Bounds on the addition energy of an 11-site piece of the triangular lattice in the Hubbard model

The sites, with one orbital each, lie on a triangular grid:

     1
   2   3   4   5
 6   7       8   9  10
                  11

The 16 nearest-neighbour bonds are 1–2–3–4–5, 6–7, 8–9–10–11, 1–3, 2–6, 2–7, 3–7, 4–8, 5–8, 5–9 and 9–11. The Hamiltonian is H = −t Σ hᵢⱼ + U Σ nᵢ↑nᵢ↓, where hᵢⱼ = Σσ (c†ᵢσ cⱼσ + h.c.) hops along a bond. Here t = 1 and U = 6, so energies are in units of t.

E(N) is the lowest energy of this finite lattice model with N electrons and any spin. We bound Δ = E(13) + E(11) − 2E(12).

Bounds are rounded outwards (lower ones down, upper ones up). Differences and percentages come from the printed numbers.

The one-electron levels are −3.1150, −2.7600, −1.5527, −0.6582, 0.1171, 0.7804, 1 (twice), 1.4754, 1.5898 and 2.1232, so 12 free electrons close a shell below a gap of 0.2196.

energy | N = 11 | N = 12 | N = 13 | second difference
free electrons | −15.1572 | −14.3768 | −13.3768 | 0.2196
least interaction energy | 0 | 6 | 12 | 0
best determinant found (upper bounds) | −3.899 | 0.597 | 5.085 | −0.008
Lanczos vector (upper bounds) | −5.028 | −0.757 | 3.911 | 0.397

The Lanczos vectors have spins 1/2, 0 and 1/2. To prove Δ > 0, lower bounds on E(11) and E(13) must add up to more than 2×(−0.757) = −1.514. For each N we minimize ⟨H⟩ over moments for which ⟨A†B⟩ is a positive semidefinite matrix and ⟨A†(Σnᵢ − N)⟩ = 0, averaging over the four permutations of the sites that preserve H, and verify the dual solution in interval arithmetic. For N = 11 and 13 every multiplet has a member with total Sᶻ = ½, so that is fixed too. Rung 0 draws A and B from 1, cᵢσ, nᵢ, nᵢ↑nᵢ↓, cᵢ↑cᵢ↓ and the spins Sᵢ, and each later rung adds a family, all together with adjoints, spin-rotated images and i ↔ j.

rung | added | most moments | seconds | E(11) ≥ | E(12) ≥ | E(13) ≥ | Δ ≥ | Δ ≤
0 | – | 515 | 0.3 | −14.760 | −8.139 | −1.333 | −14.579 | 15.161
1 | nᵢ↓cᵢ↑ on the 11 sites | 739 | 0.5 | −7.262 | −3.213 | 1.741 | −4.007 | 5.309
2 | Sᶻᵢcⱼ↑ + S⁻ᵢcⱼ↓ on the 16 bonds | 1983 | 6.3 | −5.695 | −1.619 | 3.278 | −0.903 | 2.121
3 | Sᶻᵢcₖ↑ + S⁻ᵢcₖ↓ on the 13 pairs i, k two bonds apart | 3599 | 28 | −5.478 | −1.509 | 3.361 | −0.603 | 1.901

No rung decides the sign of Δ, which the trial states put at 0.397. The last brackets on the three energies are 0.450, 0.752 and 0.550 wide, which makes that on Δ 2.504 wide, or 631% of the trial states' |Δ|.

Rung 2 gives these bounds when it is told less about the sector.

rung 2 with | E(11) ≥ | E(12) ≥ | E(13) ≥ | Δ ≥ | Δ ≤
no condition on Sᶻ | −5.727 | −1.619 | 3.268 | −0.945 | 2.121
only ⟨Σnᵢ⟩ = N | −5.727 | −1.619 | 3.268 | −0.945 | 2.121

These are some of the last rung's uncertified moments, with the symmetry-averaged trial states' in brackets.

moment | N = 11 | N = 12 | N = 13
⟨n₁⟩ | 1.002 (0.996) | 1.095 (1.148) | 1.165 (1.174)
⟨n₂⟩ | 1.003 (1.014) | 1.089 (1.107) | 1.160 (1.141)
⟨n₃⟩ | 1.004 (1.009) | 1.118 (1.193) | 1.204 (1.195)
⟨n₄⟩ | 1.005 (0.996) | 1.098 (1.097) | 1.184 (1.125)
⟨n₅⟩ | 1.009 (1.038) | 1.108 (1.078) | 1.191 (1.177)
⟨n₆⟩ | 0.992 (0.982) | 1.083 (1.140) | 1.172 (1.180)
⟨n₇⟩ | 0.993 (0.983) | 1.100 (1.177) | 1.188 (1.212)
Σ⟨nᵢ↑nᵢ↓⟩ | 0.739 (0.710) | 1.457 (1.534) | 2.295 (2.353)

Around other electron numbers, rung 2 gives:

N | E(N) ≥ | E(N) ≤ | Δ ≥ | trial Δ | Δ ≤
8 | −11.488 | −11.170 | – | – | –
9 | −10.120 | −9.679 | −0.394 | 0.627 | 1.509
10 | −8.264 | −7.561 | −0.693 | 0.415 | 1.821
11 | −5.695 | −5.028 | 0.173 | 1.738 | 3.072
12 | −1.619 | −0.757 | −0.903 | 0.397 | 2.121
13 | 3.278 | 3.911 | −0.723 | 0.703 | 1.969
14 | 8.718 | 9.282 | −0.517 | 0.602 | 1.730
15 | 14.769 | 15.255 | −0.452 | 0.498 | 1.470
16 | 21.340 | 21.726 | – | – | –